Quantum bond vibrations in a C₁₈H₁₂ skeleton with three six-membered rings and one eight-membered ring

In a Su–Schrieffer–Heeger model without Coulomb terms, 18 π electrons in all, each of spin ½, move on 18 carbon atoms, bonded along 1–2–3–4–5–6–7–8–9–10–11–12–1, 4–9, 7–18–17–16–15–8, 10–13–14–15. The one-electron matrix h has −t on each of the 21 bonds, and each t is the coordinate of its own untruncated oscillator, with the potential (t − 1)²/κ and the quantum ω. In units of an unstrained bond's hopping, κ = 0.6 and ω = 0.2. Enclose the ground energy E, counted from the free oscillators' zero-point energy.

Bounds are rounded outwards (lower ones down, upper ones up), and both terms of a bond's energy are rounded so as to lower it. The tables' gaps come from the printed numbers.

At t = 1, det(x + h) = x²(x − 1)(x + 1)(x − 2)(x + 2)(x² − 2)(x⁴ − 4x² + 2)(x⁶ − 10x⁴ + 26x² − 18). The occupied Hückel levels are −2.521, −2.000, −1.848, −1.589, −1.414, −1.060, −1.000, −0.765, 0, which before rounding give −24.392. A Lewis structure that doubles 1–12, 2–3, 4–9, 5–6, 7–18, 8–15, 10–11, 13–14, 16–17, at t = 1.6, gives E ≤ −9·2.6 = −23.4.

At any geometry the electrons' energy is at least −tr|X|, with X = h − μ, and tr|X| ≤ tr(A + XA⁻¹X)/2 for every matrix A > 0. That is quadratic in the t's, so H lies above a set of softened harmonic oscillators. For μ = 0 and a diagonal A, each atom adds −A/2. A bond gains −ct², with c the mean of 1/A on its two atoms, and its ground energy is −c/(1 − κc) + (ω/2)(√(1 − κc) − 1).
A = 2.1, as in McClelland's bound, gives E ≥ −18·1.05 − 21(0.6667 + 0.0155) = −33.2262. Better, take A = 2 on the twelve atoms with two bonds and 2.4 on the six atoms with three bonds:
eight bonds of type 2–2: c = 1/2, 1 − κc = 7/10, energy −0.7143 − 0.0164
eight bonds of type 2–3: c = 11/24, 1 − κc = 29/40, energy −0.6322 − 0.0149
five bonds of type 3–3: c = 5/12, 1 − κc = 3/4, energy −0.5556 − 0.0134
So E ≥ −(12·2 + 6·2.4)/2 − 8·0.7307 − 8·0.6471 − 5·0.569 = −33.0674.

From above, relaxing the bonds to t = 1 + κp, with p the bond order, moves the levels to −3.35, −2.69, −2.51, −2.17, −1.90, −1.43, −1.42, −1.09, −0.21, at an elastic cost of 4.598. From the unrounded levels, that determinant gives E ≤ −28.924, and mixing in states with one phonon and one electron–hole pair gives E ≤ −29.042 (50 ms). The unrounded levels' HOMO–LUMO gap goes from 0 to 0.421. The tables give upper minus lower bound relative to the upper bound's gain over Hückel, here 4.650. The choice A = |X|, with μ at the Fermi level, makes the inequality exact at one geometry. At the relaxed one its diagonal is 1.70, 1.78, 1.62, 2.06, 1.80, 1.76, 2.12, 2.10, 2.01, 2.04, 1.70, 1.78, 1.82, 1.75, 2.13, 1.74, 1.86, 1.74. The first two rows are worked above, and the last bound is a separate certificate with a full matrix A.
A | E ≥ | gap
a number | −33.2262 | 90%
by number of bonds | −33.0674 | 87%
|X| with every t ≈ 1.35 | no bound: A is singular | undefined
|X| at the relaxed geometry | no bound: the oscillators are unstable | undefined
optimized (10 ms) | −29.662 | 13%

The optimized A leaves frequencies of 0.38 to 0.87 times ω. Against the determinant it loses 0.738, 19% of that in the potential's minimum and 81% in zero-point energy, while the phonon admixture gains 0.118. Uncertified:
bonds | relaxed t | mean t in the lower bound
1–2 | 1.51 | 1.35
1–12 | 1.21 | 1.35
2–3 | 1.24 | 1.40
3–4 | 1.46 | 1.30
4–5 | 1.26 | 1.33
4–9 | 1.20 | 1.29
5–6 | 1.50 | 1.44
6–7 | 1.25 | 1.30
7–8 | 1.30 | 1.31
7–18 | 1.40 | 1.34
8–9 | 1.33 | 1.33
8–15 | 1.32 | 1.31
9–10 | 1.38 | 1.29
10–11 | 1.17 | 1.30
10–13 | 1.36 | 1.33
11–12 | 1.53 | 1.40
13–14 | 1.42 | 1.44
14–15 | 1.34 | 1.30
15–16 | 1.31 | 1.34
16–17 | 1.45 | 1.39
17–18 | 1.35 | 1.39

one change | range of relaxed t | E ≥, relaxed A | E ≥, optimized A | E ≤ | gap
ω = 0.03 | as above | unstable | −29.098 | −28.944 | 3.4%
ω = 0.3 | as above | unstable | −29.947 | −29.092 | 18%
ω = 0.5 | as above | unstable | −30.465 | −29.181 | 27%
ω = 1 | as above | unstable | −31.613 | −29.357 | 45%
κ = 0.1 | 1.03 to 1.08 | unstable | −25.399 | −25.165 | 30%
κ = 0.2 | 1.06 to 1.17 | unstable | −26.280 | −25.938 | 22%
κ = 0.3 | 1.09 to 1.26 | unstable | −27.139 | −26.711 | 18%
κ = 1.2 | 1.31 to 2.10 | unstable | −34.625 | −33.759 | 9.2%
κ = 1.5 | 1.37 to 2.40 | unstable | −37.105 | −36.149 | 8.1%